Relaxation rate of a birth–death process with stimulated and spontaneous emission

A count n = 0, 1, 2, … rises by one at rate b(n) = 0.25n(n − 1) + 6(n + 1) (pairwise autocatalysis + stimulated and spontaneous emission) and falls by one at rate d(n) = 6n + 0.1n(n − 1)(n − 2) (decay + three-body loss). Bound the generator's gap Δ, with no cut-off on n.

Bounds are rounded outwards (lower ones down, upper ones up), and the constant B in Hardy's inequality is rounded up. Percentages come from the printed bounds.

For any observable f, the differences f(n+1) − f(n) decay under a tridiagonal matrix whose row n is −d(n), a(n) = b(n) + d(n+1), −b(n+1). Constants drop out, so its lowest level is Δ. A positive trial vector with successive ratios v(n) gives Chen's Barta-type bound Δ ≥ inf κ(n), κ = a(n) − d(n)/v(n−1) − b(n+1)v(n).
With v = 1, κ = 0.3n² − 0.8n, and runs 0, −0.5, −0.4, 0.3, 1.6, 3.5, …. Its least value is at n = 1, and gives no bound.

From π(n+1)/π(n) = b(n)/d(n+1), the equilibrium π runs 0.12, 0.12, 0.12, 0.12, 0.12, 0.11, 0.092, 0.072, 0.052, 0.034, 0.020, 0.011, 0.0052, 0.0023, …, with median 4. Hardy's inequality gives Δ ≥ 1/(4B), where B is the largest product of a tail's probability and the resistance Σ1/(πb) between it and the median. From the unrounded π, the largest on each side are 0.244 × 1.45 for n ≤ 1 and 0.289 × 0.486 for n ≥ 6. So Δ ≥ 1/(4 × 0.354) ≥ 0.706.

To force κ ≥ x, take p(n) = b(n+1)v(n) from the pivots p(n) = a(n) − x − b(n)d(n)/p(n−1):
n | b | d | a | p at x = 2.64, rounded down | at 2.66, up
0 | 6 | 0 | 12 | 9.36 | 9.34
1 | 12 | 6 | 24 | 13.66 | 13.64
2 | 18.5 | 12 | 37.1 | 18.2 | 18.17
3 | 25.5 | 18.6 | 51.9 | 23.19 | 23.14
4 | 33 | 26.4 | 69 | 28.79 | 28.7
5 | 41 | 36 | 89 | 35.09 | 34.92
6 | 49.5 | 48 | 112.5 | 42.14 | 41.8
7 | 58.5 | 63 | 140.1 | 50 | 49.28
8 | 68 | 81.6 | 172.4 | 58.78 | 57.15
9 | 78 | 104.4 | 210 | 68.82 | 64.86
10 | 88.5 | 132 | 253.5 | 81.11 | 70.73
11 | 99.5 | 165 | 303.5 | 98.44 | 68.73
12 | 111 | 204 | 360.6 | 127.9 | 28.48
13 | 123 | 249.6 | 425.4 | – | −655.2
As p(12) ≥ b(13), continue with v = 1. Then κ(13 + j) − 2.64 ≥ 0.3j² + 7j + 37.66 ≥ 0, so Δ ≥ 2.64. The pivot −655.2 shows that a finite block has a level at or below 2.66, so Δ ≤ 2.66.

The same two tests, with x optimized:
pivots kept | tail v | Δ ≥ | Δ ≤ | width over the best upper bound | seconds
3 | 1 | none | 5.64 | – | 0.04
5 | 1 | 0.430 | 3.85 | 129% | 0.04
8 | 1 | 2.21 | 2.92 | 27% | 0.04
10 | 1 | 2.576 | 2.725 | 5.6% | 0.04
13 | 1 | 2.6464 | 2.6559 | 0.36% | 0.05
15 | 1 | 2.64932 | 2.65041 | 0.041% | 0.04
18 | 1 | 2.64961 | 2.64964 | 0.0011% | 0.04

So 2.64961 ≤ Δ ≤ 2.64964, a width of 0.0011% of the upper bound. Hardy reaches 27% of that bound. The test function n has ⟨b⟩/Var n ≈ 34.6/8.36, about 1.56 times that bound (uncertified).